Two qubits with YY coupling, and one mode with anisotropic coupling

With Pauli matrices X, Y, Z and an untruncated oscillator a, in units of a's quantum,
H = 1.5(Z₁ + Z₂) + 0.5Y₁Y₂ + a†a + [(0.8X₂ + 0.4iY₂)a† + h.c.].
Bound the ground energy E from below, by sums of squares and by constraints on the ground state's moments.

Bounds are rounded outwards (lower ones down, upper ones up). Gaps and percentages come from the printed numbers, unless stated otherwise.

H is real and commutes with Z₁Z₂(−1)^(a†a). A Ritz state with up to 8 quanta gives E ≤ −3.38529489, which is S ≈ 0.344 below the uncoupled level at −3.041. Dropping the square A†A with A = 0.8X₂ + 0.4iY₂ + a leaves −0.8 + 1.5Z₁ + 2.14Z₂ + 0.5Y₁Y₂, so E ≥ −4.4742, a gap of 3.2 S.

Any other squares A†A may be dropped too, if what remains acts on the qubits alone. Letting A combine a, a† and qubit operators of the same symmetry gives −3.4400, closing 95% of that gap. Further terms in A, the best pair first, with the runners-up in brackets:
Z₁Z₂a and Z₁Z₂a†: −3.3870, 99.8% closed (in their place, the pair with Z₂a would reach about −3.3870 and that with X₁X₂a −3.4290).

Pruned and rounded, such a certificate is H = R + Σ Qᵢⱼvᵢ†vⱼ, with Q positive semidefinite and given by its lower triangle:
v = (X₂, iY₂, iY₁Z₂, a, a†),
Q = [0.94; −0.75, 0.7; 0.14, −0.1, 0.03; 0.34, −0.04, 0.06, 0.72; 0.46, −0.44, 0.06, 0, 0.28].
Expanding reproduces H's terms with oscillators, here up to adjoints:
X₂a: 0.34 + 0.46 = 0.8
iY₂a: 0.04 − 0.44 = −0.4
a†a: 0.72 + 0.28 = 1
iY₁Z₂a: −0.06 + 0.06 = 0
What remains is R = −1.95 + 1.5Z₁ + 0.22Y₁Y₂, whose lowest eigenvalue gives E ≥ −3.467. This short version closes 92% of the first gap.

Allowing every A that is linear in the oscillator is the same as minimizing ⟨H⟩ over moments of degree 2 with all ⟨A†A⟩ ≥ 0, and gives −3.3866. An eigenstate also has ⟨[H, O]⟩ = 0, which that optimum violates. Of the most violated cases, these four gain most, with shares from unrounded bounds:
[H, X₁a] = −0.8X₁X₂ − 0.4iX₁Y₂ − X₁a + 3iY₁a − iZ₁Y₂a has the mean 0.019. Imposed alone, it closes 11% of what is left.
[H, Z₁X₂a] = −0.8Z₁ + 0.4Z₁Z₂ − Z₁X₂a + 3iZ₁Y₂a − 0.8(Z₁Z₂a² − Z₁Z₂a†a) has the mean −0.021. Imposed alone, it closes 9.6% of what is left.
[H, iY₁a] = −0.8iY₁X₂ + 0.4Y₁Y₂ + 3X₁a − iY₁a has the mean −0.023. Imposed alone, it closes 9.4% of what is left.
[H, X₁Z₂a] = −0.4X₁X₂ − 0.8iX₁Y₂ − X₁Z₂a + 3iY₁Z₂a + 0.8(X₁X₂a² − X₁X₂a†a) − 1.6i(X₁Y₂a² + X₁Y₂a†a) has the mean 0.023. Imposed alone, it closes 8.8% of what is left.
A ground state has ⟨O†[H, O]⟩ ≥ 0 as well, since O cannot lower its energy. One case limits the fourth moment:
O = a²: ⟨1.6X₂a†²a + 0.8iY₂a†²a + 2a†²a²⟩ ≤ 0.

In the table O runs over the products whose commutator fits the degree, and ⟨Oᵢ†[H, Oⱼ]⟩ is a positive matrix.
constraints | moments | lower bound | gap/S | time
degree 2: squares | 27 | −3.3866 | 0.0038 | 10 ms
and [H, O] | 27 | −3.38543 | 3.9e-4 | 20 ms
and O†[H, O] | 27 | −3.38529570 | 2.4e-6 | 50 ms
degree 4: squares alone | 65 | −3.3866 | 0.0038 | 50 ms
and O†[H, O] for O = a² | 65 | −3.3853017 | 2.0e-5 | 30 ms
and [H, O] | 65 | −3.38529566 | 2.2e-6 | 30 ms
and O†[H, O] | 65 | −3.38529493* | 1.2e-7 | 0.1 s
*Proved, but the solver was too inaccurate to tell whether these constraints give more.
Squares of degree 4 alone gain nothing, as their quartic terms cannot cancel. The solver's residuals are bounded with the ground state's ‖aᵏψ‖ ≤ 1.2ᵏ, which follows from taking those powers for O. Maximizing ⟨H⟩ under the last row's constraints gives E ≤ −3.3852948 with no trial state.

With ⟨H⟩ held below the Ritz bound, the sixth row encloses these moments of the equal mixture of ground states:
moment | first row's optimum (uncertified) | proved
⟨Z₁⟩ | −0.988 | [−0.9881, −0.9880]
⟨Z₂⟩ | −0.833 | [−0.8355, −0.8354]
⟨Y₁Y₂⟩ | −0.151 | [−0.1532, −0.1531]
⟨X₂a⟩ | −0.310 | [−0.3025, −0.3024]
⟨iY₂a⟩ | 0.231 | [0.2329, 0.2330]
⟨a²⟩ | 0.155 | [0.1487, 0.1488]
⟨a†a⟩ | 0.102 | [0.0968, 0.0970]